C–H stretches of 1,2-dioxetane with 4 quanta

In 1,2-dioxetane (SMILES C1COO1), take 2 C–H bonds that share their C atom, namely those of one CH₂ group, and no other motion. With Δrᵢ a bond's extension and Morse parameters a = (1.96, 1.97) Å⁻¹, let xᵢ = aᵢΔrᵢ ∈ ℝ, pᵢ = −i∂/∂xᵢ and yᵢ = 1 − exp(−xᵢ). Masses, angles and B3LYP/def2-SVP force constants, rounded, give in cm⁻¹

H = 69.7p₁² + 70.4p₂² − 3.66p₁p₂ + 34100y₁² + 33200y₂² + 680y₁y₂.

With eigenvalues E₀ ≤ E₁ ≤ … counted by multiplicity, enclose the cluster E₁₀ to E₁₄, in which the bonds share 4 quanta. All claims are about this model, not about experiment.

Bounds, including derived ones and the highest Ritz value, are rounded outwards (lower ones down, upper ones up), and the fraction paid for each cross term is rounded up. Percentages come from the printed numbers.

Uncoupled, the Morse levels are 3083.355(v + ½) − 69.7(v + ½)² for bond 1 and 3057.633(v + ½) − 70.4(v + ½)² for bond 2. In products of those states the cluster's diagonal energies are 13978.1 for |40⟩; 14373.4 for |31⟩; 14485.7 for |22⟩; 14315.0 for |13⟩; 13861.2 for |04⟩. Moving one quantum gives elements such as ⟨40|H|31⟩ = −40.7, ⟨31|H|22⟩ = −50.1 and ⟨13|H|04⟩ = −40.6; for harmonic bonds 1 and 2 with a single quantum it would be −1.83·21.92 + 340/21.92 = −24.6, where 21.92 is the geometric mean of √(34100/69.7) and √(33200/70.4). The eigenvalues of this block are the usual local-mode estimate, and are not bounds.

To count levels, pay for each cross term out of its two squares (2|ab| ≤ a² + b²). That leaves 0.973 of the pᵢ² terms and 0.989 of the yᵢ² terms, so H is at least a sum of Morse oscillators with levels 3024.671(v + ½) − 67.8181(v + ½)² for bond 1 and 2999.438(v + ½) − 68.4992(v + ½)² for bond 2. It gives E₁₀ ≥ 13605.7, which is 250 too low. But it has just 15 states with at most 4 quanta, and the lowest of the others, |05⟩, proves E₁₅ ≥ 15920.1.

That is 1403 above the highest Ritz value in those 15 products, 14517.39, so Temple's inequality, with that Ritz vector's variance, gives E₁₄ ≥ 14502.00. For the other levels it would divide by spacings inside the cluster. Lehmann's method needs only the outer gap: if (H − λ)(H − 15920.1) is negative on a j-dimensional space, then E_(15−j) > λ. The table gives the distance between Lehmann's and Ritz's bounds before rounding (but with their floating-point margins), for three levels and for the widest in the cluster, which is also given relative to the cluster's spread of 658.

quanta in the basis | functions | E₀ | E₁₀ | E₁₄ | widest | widest/spread | time
≤ 4 | 15 | 0.00016 | 6.2 | 15 | 15 | 2.3% | 20 ms
≤ 6 | 28 | 3.2×10⁻⁶ | 1.2 | 1.7 | 3.0 | 0.46% | 30 ms
≤ 8 | 45 | 4.4×10⁻⁷ | 0.045 | 0.051 | 0.083 | 0.013% | 40 ms
≤ 10 | 66 | 4.1×10⁻⁷ | 0.0029 | 0.0024 | 0.0033 | 0.00050% | 50 ms

The best enclosures are 3035.33096 ≤ E₀ ≤ 3035.33097 and the following. The last column is the Ritz state's weight on products with all quanta in one bond, uncertified.

level | enclosure | block's eigenvalue | which is | weight
E₁₀ | [13855.2557, 13855.2587] | 13857.50 | too high | 0.99
E₁₁ | [13971.5487, 13971.5516] | 13973.80 | too high | 0.99
E₁₂ | [14298.6424, 14298.6458] | 14301.08 | too high | 0.01
E₁₃ | [14362.8585, 14362.8618] | 14365.27 | too high | 0.01
E₁₄ | [14513.3968, 14513.3993] | 14515.66 | too high | 0.0005

The same calculation encloses the lower clusters. The lowest 2 levels of a cluster span [53.282, 53.283] with 1 quantum, [55.310, 55.311] with 2, [84.524, 84.525] with 3 and [116.29, 116.30] with 4. So for these C–H bonds the span provably grows from 1 to 4 quanta.

Gaps and ratios use the printed bounds unless stated. Intermediate decimals and uncertified values are each rounded from full precision.